Band minimum with anisotropic spin–orbit coupling, in an oblique lattice with plane group p2

A spin-½ particle in the infinite plane has H = p² + 0.6 p₁σy − 0.3 p₂σx + V, where p₁ and p₂ are the components of −i∇ along ∇x and across it (on the side of ∇y), and

V = −0.2 C₁ + 0.2 C₂ − 0.1 C₃
C₁ = cos x
C₂ = cos y
C₃ = cos(x + y)

The coordinates are the phases bᵢ·r of the cell's reciprocal basis, so ∇² = ∂x² + 0.5∂x∂y + 2∂y², with energies in units of ħ²b₁²/2m. Reciprocal vectors G = (h, j) have integer entries, and |G|² = h² + 0.5hj + 2j². Bound its least energy E₁ over all Bloch vectors. Γ is the point k = 0.

Bounds are rounded outwards (lower ones down, upper ones up), and squared distances are rounded up. Percentages come from the printed numbers.

Term by term V ≥ −(0.2×1 + 0.2×1 + 0.1×1) = −0.5, and subdividing the cell proves V ≥ v = −0.301. First bound E₀, the least energy of p² + V, whose eigenfunction is positive and so fully symmetric.

function | t = p² | mean square
f₁ = 1 | 0 | 1
f₂ = cos x | 1 | 1/2
f₃ = cos y | 2 | 1/2
f₄ = cos(x − y) | 2.5 | 1/2
f₅ = cos(x + y) | 3.5 | 1/2
f₆ = cos 2x | 4 | 1/2
f₇ = cos(2x + y) | 7 | 1/2

C₁f₁ = f₂
C₂f₁ = f₃
C₃f₁ = f₅
Vf₁ = −0.2 f₂ + 0.2 f₃ − 0.1 f₅
C₁f₂ = (1/2) f₁ + (1/2) f₆
C₂f₂ = (1/2) f₄ + (1/2) f₅
C₃f₂ = (1/2) f₃ + (1/2) f₇
Vf₂ = −0.1 f₁ − 0.05 f₃ + 0.1 f₄ + 0.1 f₅ − 0.1 f₆ − 0.05 f₇

Orthogonal to f₁ and f₂, p² + V ≥ t + v ≥ 2 − 0.301 = 1.699. So E = −0.032 is a lower bound if the Schur complement of p² + V − E on f₁ and f₂ is nonnegative. Each other function lowers that by at most the product of its couplings over t + v − E, which leaves [[a, b], [b, c]], with
a = 0.032 − 0.02/1.731 − 0.005/3.231 ≥ 0.0188
c = 0.516 − 0.00125/1.731 − 0.005/2.231 − 0.005/3.231 − 0.005/3.731 − 0.00125/6.731 ≥ 0.5099
|b| = |−0.1 + 0.005/1.731 + 0.005/3.231| ≤ 0.0956
As a > 0 and ac ≥ b², E₀ ≥ −0.032. From above, f₁ + u f₂ has energy (−0.2 u + 0.5 u²)/(1 + 0.5 u²), and u = 0.2 gives E₀ ≤ −0.019. More functions give −0.02931 ≤ E₀ ≤ −0.02930.

Without V the least energy is min [p² − 0.6 |p|] = −0.09, so E₁ ≥ −0.3910. Multiplying the minimizing spinor plane wave by that eigenfunction gives E₁ ≤ E₀ − 0.09 ≤ −0.1193. Completing squares, H = (p₁ + 0.3σy)² + (p₂ − 0.15σx)² − 0.1125 + V. A gauge field, even a matrix one, can't bring the kinetic energy below that of the spinor's modulus, so this diamagnetic inequality gives E₁ ≥ E₀ − 0.1125 ≥ −0.1419. Or give a share s of p² to the spin terms and the rest to V, and add the two parts' least energies. These rows include the best of s = 0.1, 0.2, …, 0.9:

s | spin part ≥ | lattice part ≥ | E₁ ≥
0.5 | −0.1800 | −0.0540 | −0.2340
0.7 | −0.1286 | −0.0800 | −0.2086
0.9 | −0.1000 | −0.1491 | −0.2491

V's symmetries, with the spin turned to match, and time reversal leave 1/2 of the zone, a polygon with corners (4/31, −16/31), (−4/31, 16/31), (19/31, −14/31), (12/31, 14/31) and (12/31, −17/31). Keep 78 spinor waves, and use H ≥ p² − 0.6 |p| − 0.301 on the rest, with |p| ≥ |G| − max |k|, in a Schur complement at energy 0.7, to get a lower matrix. Cut the domain into cells, and let μ be the lower matrix's least eigenvalue at k, which is at most the lowest band there. For any point c, μ − |k − c|² is concave in k, so its least value at the corners bounds the whole cell. With rounded entries, eight triangles give E₁ ≥ −0.1410:

corners | μ there | c | squared distance to c | least difference
(0, 0), (−4/31, 16/31), (12/31, 14/31) | −0.0390, 0.2051, 0.1982 | (0.12, 0.14) | 0.0620, 0.2982, 0.3072 | −0.1090
(4/31, −16/31), (0, 0), (8/31, −1/31) | 0.2051, −0.0390, −0.1161 | (0.23, −0.12) | 0.3441, 0.0679, 0.0175 | −0.1390
(4/31, −16/31), (19/31, −14/31), (8/31, −1/31) | 0.2051, 0.1982, −0.1161 | (0.23, −0.12) | 0.3441, 0.3031, 0.0175 | −0.1390
(4/31, −16/31), (19/31, −14/31), (12/31, −17/31) | 0.2051, 0.1982, 0.1982 | (0.38, −0.48) | 0.0702, 0.0592, 0.0092 | 0.1349
(8/31, −1/31), (0, 0), (6/31, 7/31) | −0.1161, −0.0390, −0.0505 | (0.24, 0.03) | 0.0076, 0.0630, 0.0743 | −0.1248
(8/31, −1/31), (6/31, 7/31), (12/31, 14/31) | −0.1161, −0.0505, 0.1982 | (0.28, 0.06) | 0.0186, 0.0553, 0.3392 | −0.1410
(8/31, −1/31), (1/2, 0), (12/31, 14/31) | −0.1161, −0.0830, 0.1982 | (0.28, 0.06) | 0.0186, 0.0490, 0.3392 | −0.1410
(8/31, −1/31), (19/31, −14/31), (1/2, 0) | −0.1161, 0.1982, −0.0830 | (0.34, −0.07) | 0.0081, 0.3137, 0.0410 | −0.1242

Ritz's value at about (0.300, −0.0002), found by the bisection below, gives E₁ ≤ −0.119651. The slack is the distance to the best upper bound, as a share of E₀ − E₁ ≈ 0.0904. Now bisect the worst cell repeatedly, each half keeping its parent's bound if that is better. Here the corner values and distances aren't rounded.

method | E₁ ≥ | slack | time
diamagnetic | −0.1419 | 25% | –
sharing, s = 0.7 | −0.2086 | 98% | –
three triangles | −0.3295 | 232% | 12 ms
eight triangles | −0.1359 | 18% | 46 ms
30 triangles | −0.12010 | 0.50% | 0.2 s
120 triangles | −0.119652 | 0.0011% | 0.8 s

So −0.119652 ≤ E₁ ≤ −0.119651. At Γ the band is at least −0.0390, so the minimum isn't there. The spin terms gain between 1.00 and 1.01 times what they do without V. At other couplings:

spin–orbit terms times | E₀ − E₁ | without V | a near-best k
0.5 | [0.0225, 0.0226] | 0.0225 | (0.15, −8×10⁻⁵)
1 | [0.0903, 0.0904] | 0.0900 | (0.30, −0.0002)
1.5 | [0.2035, 0.2036] | 0.2025 | (0.50, −0.04)